Spectral gap of a quantum graph with 14 vertices and 20 wires

The wires are AB, AC, AE, BC, BD, BG, DJ, DM, EF, FG, GH, HJ, JK, JL, KL of length 1; CE, EH, FI, IK, IN of length 2. The Hamiltonian is −d²/dx², with ψ continuous and outgoing slopes that add up to zero at each vertex, so λ₁ = 0. Bound the gap λ₂. Which wire's length matters most?

Bounds are rounded outwards (lower ones down, upper ones up). Percentages and ratios come from the printed bounds.

Cutting DM or IN disconnects the graph, so rearrangement compares it only with an interval of the same length 25 (Nicaise): λ₂ ≥ π²/625 ≥ 0.0157.

From above, take ψ linear on each wire, with A = −4, B = −3, C = −4, D = −2, E = −3, F = 0, G = −2, H = −2, I = 8, J = 0, K = 3, L = 2, M = −2, N = 12.

wire | ℓ | ∫ψ′² | ∫ψ | ∫ψ²
AB | 1 | 1 | −7/2 | 37/3
AC | 1 | 0 | −4 | 16
AE | 1 | 1 | −7/2 | 37/3
BC | 1 | 1 | −7/2 | 37/3
BD | 1 | 1 | −5/2 | 19/3
BG | 1 | 1 | −5/2 | 19/3
CE | 2 | 1/2 | −7 | 74/3
DJ | 1 | 4 | −1 | 4/3
DM | 1 | 0 | −2 | 4
EF | 1 | 9 | −3/2 | 3
EH | 2 | 1/2 | −5 | 38/3
FG | 1 | 4 | −1 | 4/3
FI | 2 | 32 | 8 | 128/3
GH | 1 | 0 | −2 | 4
HJ | 1 | 4 | −1 | 4/3
IK | 2 | 25/2 | 11 | 194/3
IN | 2 | 8 | 20 | 608/3
JK | 1 | 9 | 3/2 | 3
JL | 1 | 4 | 1 | 4/3
KL | 1 | 1 | 5/2 | 19/3
all | 25 | 187/2 | 4 | 1316/3

With its mean removed, λ₂ ≤ (187/2)/(1316/3 − 4²/25) = 14025/65704 ≤ 0.2135.

On all such functions, ∫ψ′² − 0.18∫ψ² has the diagonal (2.82, 3.76, 2.26, 2.82, 2.64, 2.26, 2.82, 2.26, 1.14, 3.76, 2.26, 1.88, 0.94, 0.38) and the off-diagonals −1.03 for ℓ = 1 and −0.56 for ℓ = 2. Of its pivots 2.82, 3.38, 1.30, 2.37, 1.21, 1.38, 0.359, −7.34, 1.34, 4.01, 1.90, 0.835, 0.641, 0.079, one is negative, so these functions' gap exceeds 0.18. The rest of a general ψ vanishes at the vertices, adds its energy without a cross term, and costs at least π²/4. By Cauchy–Schwarz, 1/λ₂ ≤ 1/0.18 + 4/π², so λ₂ ≥ 0.1677. Dividing the wires into equal elements, the same two arguments give:

length | nodes | lower | upper | width/upper | time
1 | 19 | 0.1977 | 0.2018 | 2.0% | 1 ms
1/2 | 44 | 0.1982 | 0.1993 | 0.55% | 2 ms
1/4 | 94 | 0.19840 | 0.19866 | 0.13% | 6 ms
1/8 | 194 | 0.198435 | 0.198499 | 0.032% | 30 ms

On a wire of length ℓ, a solution of energy k² is fixed by its end values, which allows an exact count. The number of levels below k² is Σ⌊kℓ/π⌋ plus the number of negative Gaussian pivots of the vertex matrix with diagonal Σ cot kℓ and off-diagonals −1/sin kℓ.

Here every kℓ is below π, so only the pivots count.

k | pivots, A to N | count
0.44547 | 6.28, 7.52, 2.80, 5.22, 2.36, 2.71, −0.780, 33.1, 2.63, 8.22, 3.99, 1.54, 1.34, 2.5×10⁻⁵ | 1
0.44548 | 6.28, 7.52, 2.80, 5.22, 2.36, 2.71, −0.781, 33.1, 2.63, 8.22, 3.99, 1.54, 1.34, −4.1×10⁻⁵ | 2

The count alone gives 0.1984435 ≤ λ₂ ≤ 0.1984525, and its lower bound is 13 times the first one.

Shortening a wire cannot lower λ₂. Here each in turn loses a length of 1/2.

wire | trial ψ at its vertices | new λ₂ ≥ | new λ₂ ≤ | change of midpoint
FI | 0, 8 | 0.22320 | 0.22321 | +12%
IK | 8, 3 | 0.21221 | 0.21222 | +6.9%
IN | 8, 12 | 0.22758 | 0.22759 | +15%
EF | −3, 0 | 0.20818 | 0.20819 | +4.9%
JK | 0, 3 | 0.20779 | 0.20780 | +4.7%
DJ | −2, 0 | 0.20431 | 0.20432 | +3.0%
FG | 0, −2 | 0.20201 | 0.20202 | +1.8%
HJ | −2, 0 | 0.20252 | 0.20253 | +2.1%
JL | 0, 2 | 0.20115 | 0.20116 | +1.4%
AB | −4, −3 | 0.20190 | 0.20191 | +1.7%
AE | −4, −3 | 0.20224 | 0.20225 | +1.9%
BC | −3, −4 | 0.20253 | 0.20254 | +2.1%
BD | −3, −2 | 0.20239 | 0.20240 | +2.0%
BG | −3, −2 | 0.20255 | 0.20256 | +2.1%
CE | −4, −3 | 0.20231 | 0.20232 | +1.9%
EH | −3, −2 | 0.20057 | 0.20058 | +1.1%
KL | 3, 2 | 0.20115 | 0.20116 | +1.4%
AC | −4, −4 | 0.20229 | 0.20230 | +1.9%
DM | −2, −2 | 0.19941 | 0.19942 | +0.49%
GH | −2, −2 | 0.19942 | 0.19943 | +0.49%

Among these, the largest rise is 15%, for IN.